Anticommuting sets for the Majorana–Hubbard model on a graph of six sites and ten bonds

The γᵢ are Hermitian, with γᵢγⱼ + γⱼγᵢ = 2δᵢⱼ, and act on 8 states, of both fermion parities. A string is a Hermitian product such as iγ₁γ₂, and squares to 1. Enclose the lowest eigenvalue E₀ of
  (a) H = −iγ₁γ₂ − iγ₁γ₃ − iγ₂γ₃ − iγ₂γ₄ − iγ₃γ₄ − iγ₃γ₅ − iγ₃γ₆ − iγ₄γ₅ − iγ₄γ₆ − iγ₅γ₆ + γ₁γ₂γ₃γ₆ + γ₂γ₃γ₅γ₆
  (b) H = iγ₁γ₂ + 3iγ₁γ₃ + 3iγ₂γ₃ − 2iγ₂γ₄ + 3iγ₃γ₄ + 3iγ₃γ₅ + 3iγ₃γ₆ + 3iγ₄γ₅ + 3iγ₄γ₆ − 2iγ₅γ₆ + γ₂γ₃γ₄γ₆ − γ₃γ₄γ₅γ₆

Bounds are rounded outwards (lower ones down, upper ones up). Percentages come from the rounded numbers as printed.

(a) Giving each term its own lowest eigenvalue, E₀ ≥ −12. These terms anticommute:
  iγ₁γ₂ with iγ₁γ₃, iγ₂γ₃, iγ₂γ₄, γ₂γ₃γ₅γ₆
  iγ₁γ₃ with iγ₂γ₃, iγ₃γ₄, iγ₃γ₅, iγ₃γ₆, γ₂γ₃γ₅γ₆
  iγ₂γ₃ with iγ₂γ₄, iγ₃γ₄, iγ₃γ₅, iγ₃γ₆
  iγ₂γ₄ with iγ₃γ₄, iγ₄γ₅, iγ₄γ₆, γ₁γ₂γ₃γ₆, γ₂γ₃γ₅γ₆
  iγ₃γ₄ with iγ₃γ₅, iγ₃γ₆, iγ₄γ₅, iγ₄γ₆, γ₁γ₂γ₃γ₆, γ₂γ₃γ₅γ₆
  iγ₃γ₅ with iγ₃γ₆, iγ₄γ₅, iγ₅γ₆, γ₁γ₂γ₃γ₆
  iγ₃γ₆ with iγ₄γ₆, iγ₅γ₆
  iγ₄γ₅ with iγ₄γ₆, iγ₅γ₆, γ₂γ₃γ₅γ₆
  iγ₄γ₆ with iγ₅γ₆, γ₁γ₂γ₃γ₆, γ₂γ₃γ₅γ₆
  iγ₅γ₆ with γ₁γ₂γ₃γ₆
  γ₁γ₂γ₃γ₆ with γ₂γ₃γ₅γ₆
A sum Σ aP of mutually anticommuting strings squares to Σ a², so it is at least −√(Σ a²). Splitting the terms into such groups,
  −iγ₁γ₃ − iγ₂γ₃ − iγ₃γ₄ − iγ₃γ₅ − iγ₃γ₆ ≥ −√(1 + 1 + 1 + 1 + 1) = −√5
  −iγ₂γ₄ − iγ₄γ₅ − iγ₄γ₆ + γ₂γ₃γ₅γ₆ ≥ −√(1 + 1 + 1 + 1) = −2
  γ₁γ₂γ₃γ₆ − iγ₅γ₆ ≥ −√(1 + 1) = −√2
  −iγ₁γ₂ ≥ −1
and E₀ ≥ −3 − √2 − √5 ≥ −6.6503.

Putting a = ⟨P⟩ gives Σ⟨P⟩² ≤ 1 on any such set. These inequalities can be added with weights, even where the sets overlap. The weighted sets
  5 × {iγ₁γ₂, iγ₁γ₃, iγ₂γ₃}
  4 × {iγ₁γ₃, iγ₂γ₃, iγ₃γ₄, iγ₃γ₅, iγ₃γ₆}
  3 × {iγ₃γ₅, iγ₄γ₅, iγ₅γ₆}
  2 × {iγ₃γ₅, iγ₃γ₆, iγ₅γ₆}
  3 × {iγ₂γ₄, iγ₃γ₄, iγ₄γ₅, iγ₄γ₆, γ₂γ₃γ₅γ₆}
  6 × {iγ₂γ₄, iγ₃γ₄, iγ₄γ₆, γ₁γ₂γ₃γ₆, γ₂γ₃γ₅γ₆}
add up to 5⟨iγ₁γ₂⟩² + 9⟨iγ₁γ₃⟩² + 9⟨iγ₂γ₃⟩² + 9⟨iγ₂γ₄⟩² + 13⟨iγ₃γ₄⟩² + 9⟨iγ₃γ₅⟩² + 6⟨iγ₃γ₆⟩² + 6⟨iγ₄γ₅⟩² + 9⟨iγ₄γ₆⟩² + 5⟨iγ₅γ₆⟩² + 6⟨γ₁γ₂γ₃γ₆⟩² + 9⟨γ₂γ₃γ₅γ₆⟩² ≤ 23. By Cauchy–Schwarz, with each squared coupling divided by its coefficient in that sum,
  ⟨H⟩² ≤ 23·(1/5 + 1/9 + 1/9 + 1/9 + 1/13 + 1/9 + 1/6 + 1/6 + 1/9 + 1/5 + 1/6 + 1/9) = 14743/390,
so E₀ ≥ −6.1484.

For an upper bound, start from the state with iγ₁γ₂ = iγ₃γ₄ = iγ₅γ₆ = 1. With c = cos θ and s = sin θ, U = exp(iθG/2) has U†PU = cP + i·sPG if P anticommutes with G. Apply U in turn for
  G = iγ₄γ₆, c₁ = 3/5, s₁ = 4/5
  G = iγ₁γ₃, c₂ = 4/5, s₂ = −3/5
Only products of the fixed strings have nonzero means in the starting state, so ⟨iγ₁γ₂⟩ = c₂ = 4/5, ⟨iγ₁γ₃⟩ = ⟨iγ₂γ₄⟩ = ⟨iγ₃γ₅⟩ = ⟨iγ₄γ₆⟩ = 0, ⟨iγ₂γ₃⟩ = −s₂ = 3/5, ⟨iγ₃γ₄⟩ = c₁c₂ = 12/25, ⟨iγ₃γ₆⟩ = s₁c₂ = 16/25, ⟨iγ₄γ₅⟩ = s₁ = 4/5, ⟨iγ₅γ₆⟩ = c₁ = 3/5, ⟨γ₁γ₂γ₃γ₆⟩ = −s₁ = −4/5, ⟨γ₂γ₃γ₅γ₆⟩ = c₁s₂ = −9/25. This gives ⟨H⟩ = −4/5 − 3/5 − 12/25 − 16/25 − 4/5 − 3/5 − 4/5 − 9/25 = −5.08.

Hence −6.1484 ≤ E₀ ≤ −5.08, a gap of 21% of the trial energy's depth below the spectrum's mean (at 0). Numerically (uncertified) E₀ ≈ −5.1565, so the lower bound has 93% of the slack. In the numerical ground state the sets have Σ⟨P⟩² ≈ 0.97, 1.00, 0.98, 0.87, 1.00, 1.00. Equality in the bound would need, among other things, ⟨iγ₃γ₅⟩ ≈ 0.42, ⟨iγ₂γ₄⟩ ≈ 0.42 and ⟨iγ₄γ₆⟩ ≈ 0.42, where that state has −0.06, 0.005 and 0.005.

(b) Term by term, E₀ ≥ −28. These terms anticommute:
  iγ₁γ₂ with iγ₁γ₃, iγ₂γ₃, iγ₂γ₄, γ₂γ₃γ₄γ₆
  iγ₁γ₃ with iγ₂γ₃, iγ₃γ₄, iγ₃γ₅, iγ₃γ₆, γ₂γ₃γ₄γ₆, γ₃γ₄γ₅γ₆
  iγ₂γ₃ with iγ₂γ₄, iγ₃γ₄, iγ₃γ₅, iγ₃γ₆, γ₃γ₄γ₅γ₆
  iγ₂γ₄ with iγ₃γ₄, iγ₄γ₅, iγ₄γ₆, γ₃γ₄γ₅γ₆
  iγ₃γ₄ with iγ₃γ₅, iγ₃γ₆, iγ₄γ₅, iγ₄γ₆
  iγ₃γ₅ with iγ₃γ₆, iγ₄γ₅, iγ₅γ₆, γ₂γ₃γ₄γ₆
  iγ₃γ₆ with iγ₄γ₆, iγ₅γ₆
  iγ₄γ₅ with iγ₄γ₆, iγ₅γ₆, γ₂γ₃γ₄γ₆
  iγ₄γ₆ with iγ₅γ₆
  iγ₅γ₆ with γ₂γ₃γ₄γ₆
  γ₂γ₃γ₄γ₆ with γ₃γ₄γ₅γ₆
Grouping the terms,
  iγ₁γ₂ − 2iγ₂γ₄ ≥ −√(1 + 4) = −√5
  3iγ₁γ₃ + 3iγ₂γ₃ + 3iγ₃γ₄ + 3iγ₃γ₅ + 3iγ₃γ₆ ≥ −√(9 + 9 + 9 + 9 + 9) = −3√5
  3iγ₄γ₅ + 3iγ₄γ₆ − 2iγ₅γ₆ ≥ −√(9 + 9 + 4) = −√22
  γ₂γ₃γ₄γ₆ − γ₃γ₄γ₅γ₆ ≥ −√(1 + 1) = −√2
and E₀ ≥ −√2 − 4√5 − √22 ≥ −15.0490.

The weighted sets
  1 × {iγ₁γ₂, iγ₂γ₃, iγ₂γ₄}
  4 × {iγ₁γ₃, iγ₂γ₃, iγ₃γ₄, iγ₃γ₅, iγ₃γ₆}
  3 × {iγ₂γ₄, iγ₃γ₄, iγ₄γ₅, iγ₄γ₆}
  2 × {iγ₃γ₅, iγ₄γ₅, iγ₅γ₆, γ₂γ₃γ₄γ₆}
  1 × {iγ₃γ₆, iγ₄γ₆, iγ₅γ₆}
  1 × {iγ₁γ₃, iγ₂γ₃, γ₃γ₄γ₅γ₆}
add up to ⟨iγ₁γ₂⟩² + 5⟨iγ₁γ₃⟩² + 6⟨iγ₂γ₃⟩² + 4⟨iγ₂γ₄⟩² + 7⟨iγ₃γ₄⟩² + 6⟨iγ₃γ₅⟩² + 5⟨iγ₃γ₆⟩² + 5⟨iγ₄γ₅⟩² + 4⟨iγ₄γ₆⟩² + 3⟨iγ₅γ₆⟩² + 2⟨γ₂γ₃γ₄γ₆⟩² + ⟨γ₃γ₄γ₅γ₆⟩² ≤ 12. By Cauchy–Schwarz,
  ⟨H⟩² ≤ 12·(1 + 9/5 + 9/6 + 4/4 + 9/7 + 9/6 + 9/5 + 9/5 + 9/4 + 4/3 + 1/2 + 1) = 7043/35,
so E₀ ≥ −14.1856.

For an upper bound, start from the state with iγ₁γ₂ = iγ₃γ₄ = −1, iγ₅γ₆ = 1. Apply U in turn for
  G = iγ₃γ₆, c₁ = 3/5, s₁ = −4/5
  G = iγ₂γ₃, c₂ = 4/5, s₂ = 3/5
  G = γ₁γ₃γ₄γ₆, c₃ = 4/5, s₃ = −3/5
  G = iγ₄γ₆, c₄ = 24/25, s₄ = 7/25
Then ⟨iγ₁γ₂⟩ = −c₂c₃ = −16/25, ⟨iγ₁γ₃⟩ = −s₂ = −3/5, ⟨iγ₂γ₃⟩ = −s₁c₂s₃ = −48/125, ⟨iγ₂γ₄⟩ = c₁s₂c₃c₄ − c₁s₃s₄ = 1179/3125, ⟨iγ₃γ₄⟩ = −c₁c₂c₄ = −288/625, ⟨iγ₃γ₅⟩ = s₁c₂c₃ = −64/125, ⟨iγ₃γ₆⟩ = −c₁c₂s₄ = −84/625, ⟨iγ₄γ₅⟩ = c₁s₂s₃c₄ + c₁c₃s₄ = −228/3125, ⟨iγ₄γ₆⟩ = s₁ = −4/5, ⟨iγ₅γ₆⟩ = c₁c₃c₄ − c₁s₂s₃s₄ = 1629/3125, ⟨γ₂γ₃γ₄γ₆⟩ = c₂s₃ = −12/25, ⟨γ₃γ₄γ₅γ₆⟩ = c₂c₃ = 16/25. This gives ⟨H⟩ = −16/25 + 3·(−3/5) + 3·(−48/125) − 2·(1179/3125) + 3·(−288/625) + 3·(−64/125) + 3·(−84/625) + 3·(−228/3125) + 3·(−4/5) − 2·(1629/3125) − 12/25 − 16/25 = −12.4496.

Hence −14.1856 ≤ E₀ ≤ −12.4496, a gap of 14% of the trial energy's depth below the spectrum's mean (at 0). Numerically E₀ ≈ −13.0297, so the lower bound has 67% of the slack. In the ground state the sets have Σ⟨P⟩² ≈ 0.87, 1.00, 0.99, 0.97, 0.78, 0.79. Equality in the bound would need, among other things, ⟨iγ₃γ₆⟩ ≈ −0.51, ⟨iγ₄γ₅⟩ ≈ −0.51 and ⟨iγ₁γ₂⟩ ≈ −0.85, where that state has −0.21, −0.23 and −0.51.